A lower bound from overlapping impurity models for a C₂₀H₁₆ hydrocarbon with three hexagons in the Hubbard model

The molecule is C₂₀H₁₆, with the SMILES C(=C(c1ccccc1)c1ccccc1)c1ccccc1. Its 20 carbons, numbered in that order, have one π orbital each, and the 22 bonds are 1–2–…–8, 9–10–11–12–13–14, 15–16–17–18–19–20, 1–15, 2–9, 3–8, 9–14 and 15–20. The Hamiltonian is H = −t Σ hᵢⱼ + U Σ nᵢ↑nᵢ↓, where hᵢⱼ = Σσ (c†ᵢσ cⱼσ + h.c.) hops along a bond. Here t = 1 and U = 4, so energies are in units of t.

We bound E₀, the lowest energy of this finite lattice model with 20 π electrons, by writing H as small impurity models plus free electrons.

Bounds are rounded outwards (lower ones down, upper ones up). Gaps and their percentages come from the printed numbers.

The Hückel levels are ±2.358, ±2.084, ±2, ±1.572, ±1.199, ±1 (four times) and ±0.432, so 20 free electrons close a shell below a gap of 0.864. The best determinant found, which breaks spin symmetry with |n↑ − n↓| up to 0.78, gives −10.224 and a matrix-product state of bond dimension 320 gives E₀ ≤ −12.711. The difference, 2.487, serves as the correlation energy.

Let P be the spin-summed density matrix of free electrons at a temperature τ. For τ = 1, the best of seven tried for single atoms, the chemical potential is 0.00 and the occupations, each rounded from its full value, are 1.83, 1.78, 1.76, 1.66, 1.54, 1.46 (×4), 1.21, 0.79, 0.54 (×4), 0.46, 0.34, 0.24, 0.22 and 0.17. In P, atom i is tied to just one other orbital, its bath fᵢ ∝ Σ Pᵢⱼcⱼ over j ≠ i. Since 4n↑n↓ = 2(n − 1)² + 2(n − 1), we take from H, for each atom, the two-orbital piece 2(nᵢ − 1)² − vΣσ(c†ᵢσfᵢσ + h.c.), with fᵢ normalized. What remains has no interaction, and the lowest energies of all the parts add up to a lower bound, although the fᵢ overlap. A piece's lowest energy is 1 − √(1 + 4v²). Below, fᵢ is row i of 100P, rounded and without its smallest entries, for the first of the equivalent atoms; v is tuned; and the slack is the piece's mean in the symmetry-averaged trial state less its bound.

atoms | fᵢ ∝ | v | energy ≥ | slack
1 | 39c₂ + 38c₁₅ − 2c₄ − 2c₈ − 2c₁₀ − 2c₁₄ − 2c₁₇ − 2c₁₉ | 0.56 | −0.5015 | 0.144
2 | 39c₁ + 36c₃ + 36c₉ − 2c₅ − 2c₇ − 2c₁₁ − 2c₁₃ − 2c₁₆ − 2c₂₀ | 0.72 | −0.7532 | 0.183
3, 9 | 39c₄ + 39c₈ + 36c₂ − 5c₆ − 2c₁₀ − 2c₁₄ − 2c₁₅ | 0.77 | −0.8362 | 0.149
4, 8, 10, 14 | 41c₅ + 39c₃ − 5c₇ − 2c₁ − 2c₉ | 0.57 | −0.5165 | 0.106
5, 7, 11, 13 | 41c₄ + 41c₆ − 5c₈ − 2c₂ | 0.68 | −0.6881 | 0.097
6, 12 | 41c₅ + 41c₇ − 5c₃ | 0.59 | −0.5468 | 0.099
15 | 38c₁ + 38c₁₆ + 38c₂₀ − 5c₁₈ − 2c₃ − 2c₉ | 0.84 | −0.9551 | 0.159
16, 20 | 41c₁₇ + 38c₁₅ − 5c₁₉ − 2c₂ | 0.54 | −0.4719 | 0.108
17, 19 | 41c₁₆ + 41c₁₈ − 5c₂₀ − 2c₁ | 0.7 | −0.7205 | 0.099
18 | 41c₁₇ + 41c₁₉ − 5c₁₅ | 0.56 | −0.5015 | 0.101

The 20 pieces add up to at least −12.6805. H's one-body matrix less theirs has eigenvalues e = ±0.5231, ±0.3686, ±0.3272, ±0.1307, ±0.0209, ±0.0047, ±0.0018 (twice), ±0.0010 and ±0.0007, and the remainder is Σ e(n − 1) over those orbitals. With 20 electrons Σ e(n − 1) is at least −2.762, so E₀ ≥ −2.762 − 12.6805 = −15.4425. The 20 pieces' slacks add up to 2.309, which is 85% of the 2.7315 between this and the upper bound. The pieces take so much hopping that the gap at the Fermi level shrinks from 0.864 to almost nothing in the remainder.

With P unrounded, τ sets how far the baths reach. A piece can also be a bond with its baths (orthogonalized to it and each other), any one-body terms and tuned shares of U. Each bound is found and verified in about 0.2 s for atoms and 0.8 s for bonds, and gaps are shares of the correlation energy.

τ | neighbours' share of Σ Pᵢⱼ², i ≠ j | E₀ ≥ from 20 atoms | gap | E₀ ≥ from 22 bonds | gap
0.1 | 87% | −17.318 | 185% | −15.020 | 93%
0.2 | 88% | −16.888 | 168% | −14.846 | 86%
0.3 | 91% | −16.422 | 149% | −14.607 | 76%
0.5 | 95% | −15.798 | 124% | −14.150 | 58%
0.7 | 97% | −15.526 | 113% | −13.829 | 45%
1 | 99% | −15.441 | 110% | −13.575 | 35%
2 | 99.9% | −15.568 | 115% | −13.948 | 50%

At τ = 1, the 28 connected triples with their baths (up to six orbitals, 44 s) give E₀ ≥ −13.131, a gap of 17%. Without baths, the bounds and gaps are −27.291 (586%) for atoms, −22.422 (390%) for bonds, −16.622 (157%) for triples and −14.485 (71%) for connected sets of four. At best, −13.131 ≤ E₀ ≤ −12.711. At other U, the best of those temperatures give:

U | best determinant | E₀ ≤ | τ | E₀ ≥ from atoms | gap | τ | E₀ ≥ from bonds | gap
0.5 | −24.790 | −24.869 | 0.2 | −25.045 | 223% | 0.1 | −24.915 | 58%
1 | −22.290 | −22.616 | 0.3 | −23.149 | 163% | 0.1 | −22.786 | 52%
2 | −17.290 | −18.617 | 0.5 | −20.011 | 105% | 0.7 | −19.114 | 37%
8 | −5.393 | −7.132 | 2 | −9.949 | 162% | 2 | −7.939 | 46%